A Bose mixture of 10 + 3 particles with masses 1 and 5

In the 3D continuum (ħ = 1), 10 bosons A of mass 1 and 3 bosons B of mass 5 attract through −g/r, with g = 2 for AA, 1 for BB and 1 for AB. Bound the lowest energy E at zero total momentum.

Final and intermediate bounds are rounded outwards (lower ones down, upper ones up). Gaps come from the printed bounds.

1. Sharing the kinetic energy. Give like pairs k = (pᵢ − pⱼ)/2, and unlike ones, with i in A, k = xpᵢ − ypⱼ, where x + y = 1. Each k is conjugate to its pair's separation, so if the kinetic energy is Σ ak², H is a sum of hydrogen atoms, each at least −g²/(4a). Let S and S′ be each species' sum of p², and ±Q its total momentum. Then Σ k² is (10S − Q²)/4 over AA, (3S′ − Q²)/4 over BB, and 3x²S + 10y²S′ + 2xyQ² over AB. Matching the kinetic energy fixes the three a. The best x below comes from a scan.
x = 5/6: 0.08(10S − Q²)/4 + 0.08(3S′ − Q²)/4 + 0.144(25S/12 + 5S′/18 + 5Q²/18) = S/2 + S′/10,
so E ≥ −(45·2²/0.08 + 3·1²/0.08 + 30·1²/0.144)/4 = −14975/24 ≥ −624.0.
x = 0.71: (177394/1265045)(10S − Q²)/4 + (28506/1265045)(3S′ − Q²)/4 + (25000/253009)(1.5123S + 0.841S′ + 0.4118Q²) = S/2 + S′/10,
so E ≥ −(45·2²/(177394/1265045) + 3·1²/(28506/1265045) + 30·1²/(25000/253009))/4 ≥ −430.1.

2. Local energy. For ψ > 0, E is at least the least Hψ/ψ (Barta). Take a product of e^(−cr) over pairs, with c = μg and μ the reduced mass. Every 1/r cancels, each pair leaves −c²/(2μ), and each angle leaves −w cos θ, with w the product of the corner's two c over its mass. Maximize each triangle's three angles together. With unit vectors eᵢ along the opposite sides, taken round the triangle, Σ wᵢ cos θᵢ = w₁w₂w₃(Σ 1/wᵢ² − |Σ eᵢ/wᵢ|²)/2. Drop the square, unless one 1/w outweighs the other two: then the maximum is on a line, the two larger w less the smallest. Here c = 1 for AA, 5/2 for BB and 5/6 for AB, and the pairs leave −45 − 3·(5/4) − 30·(5/12) = −245/4.
120 triangles AAA: w = 1, 1, 1 give at most 3·1/2 = 1.5
135 triangles AAB: w = 5/6, 5/6, 5/36 give at most 5/6 + 5/6 − 5/36 ≤ 1.528
30 triangles ABB: w = 25/36, 5/12, 5/12 give at most ((25/36)·(5/12)/(5/12) + (25/36)·(5/12)/(5/12) + (5/12)·(5/12)/(25/36))/2 ≤ 0.8195
One triangle BBB: w = 5/4, 5/4, 5/4 give at most 3·(5/4)/2 = 1.875
So E ≥ −245/4 − 120·1.5 − 135·1.528 − 30·0.8195 − 1.875 ≥ −474.0.

3. Product states. Any state bounds E from above, by −V²/(4T) after the best dilation, where V is its attraction and T its kinetic energy less the centre of mass's. N particles of mass m add N(1/m − 1/25)⟨p²⟩/2 to T. Clouds from e^(−ar) and e^(−br) have ⟨1/r₁₂⟩ = ab(a² + 3ab + b²)/(a + b)³, which is 5a/8 at a = b. For e^(−ar²/2) and e^(−br²/2) it's 2√(ab/(π(a + b))). T is 4.8 of an A's ⟨p²⟩ plus 0.24 of a B's.
With A in e^(−4r) and B in e^(−7r), T = 4.8·16 + 0.24·49 = 88.56 and V = 90·5·4/8 + 3·5·7/8 + 30·4·7·(4² + 3·4·7 + 7²)/11³ ≥ 332.15. So E ≤ −332.15²/(4·88.56) ≤ −311.4.
With A in e^(−r²) and B in e^(−5r²/2), T = 1.5·(4.8·2 + 0.24·5) = 16.2 and V = (2/√π)(90·√1 + 3·√(5/2) + 30·√(10/7)) ≥ 147.36. So E ≤ −147.36²/(4·16.2) ≤ −335.1.

Result: −430.1 ≤ E ≤ −335.1. Relative to the trial state's total binding, 335.1, the gaps are 86.2% (shared kinetic energy at x = 5/6), 28.3% (shared kinetic energy at x = 0.71) and 41.5% (local energy). Alone, each species' energy is at least −N²(N − 1)mg²/16 (Hall–Post), or −225 − 45/8 in all, so mixing gains at least 104.4.

Second case. 10 bosons A of mass 1 and 3 bosons B of mass 5 attract through −g/r, with g = 3 for AA, 2 for BB and 1 for AB.

1. Sharing the kinetic energy.
x = 5/6: 0.08(10S − Q²)/4 + 0.08(3S′ − Q²)/4 + 0.144(25S/12 + 5S′/18 + 5Q²/18) = S/2 + S′/10,
so E ≥ −(45·3²/0.08 + 3·2²/0.08 + 30·1²/0.144)/4 = −32525/24 ≥ −1356.
x = 0.72: (2629/19220)(10S − Q²)/4 + (521/19220)(3S′ − Q²)/4 + (3125/30752)(1.5552S + 0.784S′ + 0.4032Q²) = S/2 + S′/10,
so E ≥ −(45·3²/(2629/19220) + 3·2²/(521/19220) + 30·1²/(3125/30752))/4 ≥ −925.

2. Local energy. Here c = 3/2 for AA, 5 for BB and 5/6 for AB, and the pairs leave −45·(9/4) − 3·5 − 30·(5/12) = −515/4.
120 triangles AAA: w = 9/4, 9/4, 9/4 give at most 3·(9/4)/2 = 3.375
135 triangles AAB: w = 5/4, 5/4, 5/36 give at most 5/4 + 5/4 − 5/36 ≤ 2.362
30 triangles ABB: w = 25/36, 5/6, 5/6 give at most ((5/6)·(5/6)/(25/36) + (5/6)·(25/36)/(5/6) + (5/6)·(25/36)/(5/6))/2 ≤ 1.195
One triangle BBB: w = 5, 5, 5 give at most 3·5/2 = 7.5
So E ≥ −515/4 − 120·3.375 − 135·2.362 − 30·1.195 − 7.5 ≥ −896.

3. Product states. T is 4.8 of an A's ⟨p²⟩ plus 0.24 of a B's.
With A in e^(−3r) and B in e^(−5r), T = 4.8·9 + 0.24·25 = 49.2 and V = 135·5·3/8 + 6·5·5/8 + 30·3·5·(3² + 3·3·5 + 5²)/8³ ≥ 341.30. So E ≤ −341.30²/(4·49.2) ≤ −591.
With A in e^(−r²) and B in e^(−5r²/2), T = 1.5·(4.8·2 + 0.24·5) = 16.2 and V = (2/√π)(135·√1 + 6·√(5/2) + 30·√(10/7)) ≥ 203.49. So E ≤ −203.49²/(4·16.2) ≤ −639.

Result: −896 ≤ E ≤ −639. Relative to the trial state's total binding, 639, the gaps are 112% (shared kinetic energy at x = 5/6), 44.8% (shared kinetic energy at x = 0.72) and 40.2% (local energy). Alone, each species' energy is at least −N²(N − 1)mg²/16 (Hall–Post), or −2025/4 − 45/2 in all, so mixing gains at least 110.

Third case. 10 bosons A of mass 1 and 3 bosons B of mass 5 attract through −g/r, with g = 4 for AA, 1 for BB and 2 for AB.

1. Sharing the kinetic energy.
x = 5/6: 0.08(10S − Q²)/4 + 0.08(3S′ − Q²)/4 + 0.144(25S/12 + 5S′/18 + 5Q²/18) = S/2 + S′/10,
so E ≥ −(45·4²/0.08 + 3·1²/0.08 + 30·2²/0.144)/4 = −59225/24 ≥ −2468.
x = 0.7: (622/4335)(10S − Q²)/4 + (26/1445)(3S′ − Q²)/4 + (250/2601)(1.47S + 0.9S′ + 0.42Q²) = S/2 + S′/10,
so E ≥ −(45·4²/(622/4335) + 3·1²/(26/1445) + 30·2²/(250/2601))/4 ≥ −1609.

2. Local energy. Here c = 2 for AA, 5/2 for BB and 5/3 for AB, and the pairs leave −45·4 − 3·(5/4) − 30·(5/3) = −935/4.
120 triangles AAA: w = 4, 4, 4 give at most 3·4/2 = 6
135 triangles AAB: w = 10/3, 10/3, 5/9 give at most 10/3 + 10/3 − 5/9 ≤ 6.112
30 triangles ABB: w = 25/9, 5/6, 5/6 give at most ((25/9)·(5/6)/(5/6) + (25/9)·(5/6)/(5/6) + (5/6)·(5/6)/(25/9))/2 ≤ 2.903
One triangle BBB: w = 5/4, 5/4, 5/4 give at most 3·(5/4)/2 = 1.875
So E ≥ −935/4 − 120·6 − 135·6.112 − 30·2.903 − 1.875 ≥ −1868.

3. Product states. T is 4.8 of an A's ⟨p²⟩ plus 0.24 of a B's.
With A in e^(−5r) and B in e^(−8r), T = 4.8·25 + 0.24·64 = 135.36 and V = 180·5·5/8 + 3·5·8/8 + 60·5·8·(5² + 3·5·8 + 8²)/13³ ≥ 805.81. So E ≤ −805.81²/(4·135.36) ≤ −1199.
With A in e^(−3r²/2) and B in e^(−7r²/2), T = 1.5·(4.8·3 + 0.24·7) = 24.12 and V = (2/√π)(180·√(3/2) + 3·√(7/2) + 60·√2.1) ≥ 353.19. So E ≤ −353.19²/(4·24.12) ≤ −1292.

Result: −1609 ≤ E ≤ −1292. Relative to the trial state's total binding, 1292, the gaps are 91.0% (shared kinetic energy at x = 5/6), 24.5% (shared kinetic energy at x = 0.7) and 44.6% (local energy). Alone, each species' energy is at least −N²(N − 1)mg²/16 (Hall–Post), or −900 − 45/8 in all, so mixing gains at least 386.